Cutting a C₁₂H₈ hydrocarbon with one square and two pentagons into fragments: lower bounds in the Hubbard model

The molecule is C₁₂H₈, with the SMILES C=C1C=C2C(=C1)C1=CC(=C)C=C21. Its 12 carbons, numbered in that order, have one π orbital each, and the 14 bonds are 1–2–3–4–5–6, 7–8–9–10, 11–12, 2–6, 4–12, 5–7, 7–12 and 9–11. The Hamiltonian is H = −t Σ hᵢⱼ + U Σ nᵢ↑nᵢ↓, where hᵢⱼ = Σσ (c†ᵢσ cⱼσ + h.c.) hops along a bond. Here t = 1 and U = 6, so energies are in units of t.

We bound E₀, the lowest energy of this finite lattice model with 12 π electrons, using interacting pieces of at most six atoms.

Bounds are rounded outwards (lower ones down, upper ones up). Gaps and percentages come from the printed numbers.

From above, the best determinant found, which breaks spin symmetry with |n↑ − n↓| up to 0.95, gives −3.906 and a Lanczos vector of spin 0 over 853,776 determinants gives E₀ ≤ −5.318, with a hopping energy of −9.72. For a lower bound, put xᵢ = nᵢ − 1 and qᵢ = xᵢ²/2. Since Σxᵢ = 0, the on-site terms equal 6Σqᵢ, and any multiple μΣxᵢ can be subtracted. If H is cut into pieces, E₀ is at least the sum of their lowest eigenvalues, each taken over all electron numbers N and spins S (Anderson's bound).

Start with the connected triples. Each term is shared equally among those of the 22 pieces that contain it. Here μ = 0. Like pieces share a row.

piece | how many | N, S | energy ≥
−0.5h₁₂ − (1/3)h₂₃ + 3q₁ + 1.2(q₂ + q₃) | 4 | 3, 1/2 | −0.519
−(1/3)(h₂₃ + h₃₄) + 1.2(q₂ + q₃) + 0.75q₄ | 4 | 3, 1/2 | −0.477
−(1/3)(h₂₃ + h₂₆) + 1.2(q₂ + q₃ + q₆) | 2 | 3, 1/2 | −0.443
−(1/3)h₃₄ − 0.25h₄₅ + 1.2q₃ + 0.75(q₄ + q₅) | 8 | 3, 1/2 | −0.439
−(1/4)(h₄₅ + h₅₇) + (3/4)(q₄ + q₅ + q₇) | 4 | 3, 1/2 | −0.372

So E₀ ≥ −4×0.519 − 4×0.477 − 2×0.443 − 8×0.439 − 4×0.372 = −9.870. The pieces' ground states disagree: ⟨h₄₅⟩ is 0.98 in {3, 4, 5} but 1.17 in {4, 5, 12} (the symmetry-averaged trial state has 0.42), and ⟨q₃⟩ is 0.050 in {1, 2, 3} but 0.124 in {2, 3, 4} (the trial state has 0.057). Moving a little of a term to the piece where it contributes the higher energy raises the sum.

The next table tunes the shares, then adds a free-electron piece that spans the whole graph (its minimum is −Σ|one-electron levels|), and then lets overlapping pieces trade terms Sᵢ·Sⱼ, xᵢxⱼ and longer hops that cancel in the sum. Each entry has its own tuned μ. A piece that lies inside a larger one is dropped. A linking piece is a bond that those rings miss, with its neighbours if that makes at most six.

pieces | how many | atoms in each | equal | tuned | free piece | trades | gap/hopping energy | seconds
bonds | 14 | 2 | −15.47 | −15.29 | −11.89 | −11.89 | 68% | 0.4
stars (an atom and its neighbours) | 10 | 3–4 | −8.58 | −6.89 | −6.89 | −6.82 | 15% | 0.8
connected triples | 22 | 3 | −9.87 | −8.76 | −8.64 | −8.56 | 33% | 1.2
squares and pentagons with linking pieces | 5 | 4–5 | −8.50 | −7.43 | −7.43 | −7.35 | 21% | 1.6
connected sets of four | 35 | 4 | −9.35 | −6.88 | −6.88 | −6.42 | 11% | 6.5
bonds with all their neighbours | 12 | 5–6 | −7.96 | −6.29 | −6.29 | −5.87 | 5.7% | 20

For the bonds with all their neighbours, the three steps remove 63%, 0% and 16% of the equal shares' gap. The stars end above the squares and pentagons with linking pieces, although the latter have up to five atoms.

Here is a whole certificate on the bonds with all their neighbours, with the shares from the column “tuned” rounded. Here μ = 0. Copies are images under the symmetries of H. A piece's slack is its mean in the symmetry-averaged trial state less its bound.

piece | copies | N, S | energy ≥ | slack
−0.5h₁₂ − 0.66h₂₃ − 0.34h₂₆ − 0.31h₃₄ + 3(q₁ + q₂) + 4.04q₃ − 0.22q₄ + 0.52q₆ | 4 | 4, 1 or 6, 1 | −0.829 | 0.121
−0.01h₃₄ + 0.04(q₃ + q₄) | 4 | 2, 0 | −0.009 | 0.005
−0.34(h₃₄ + h₅₆) − 0.53h₄₅ − 0.23(h₄,₁₂ + h₅₇) − 0.01h₇,₁₂ + 0.7(q₃ + q₆) + 3.13(q₄ + q₅) − 0.04(q₇ + q₁₂) | 2 | 6, 0 | −0.742 | 0.130
−0.34(h₃₄ + h₁₁,₁₂) − 0.23(h₄₅ + h₇,₁₂) − 0.53h₄,₁₂ − 0.01h₅₇ + 0.7(q₃ + q₁₁) + 3.13(q₄ + q₁₂) − 0.04(q₅ + q₇) | 2 | 6, 0 | −0.742 | 0.119

So E₀ ≥ −4×0.829 − 4×0.009 − 2×0.742 − 2×0.742 = −6.320. The slacks of all copies add up to 1.002, which is this certificate's gap, and 48% of that lies in the piece on {1, 2, 3, 4, 6} and its images. The best entry in the table of all the cuts gives −5.87 ≤ E₀ ≤ −5.318.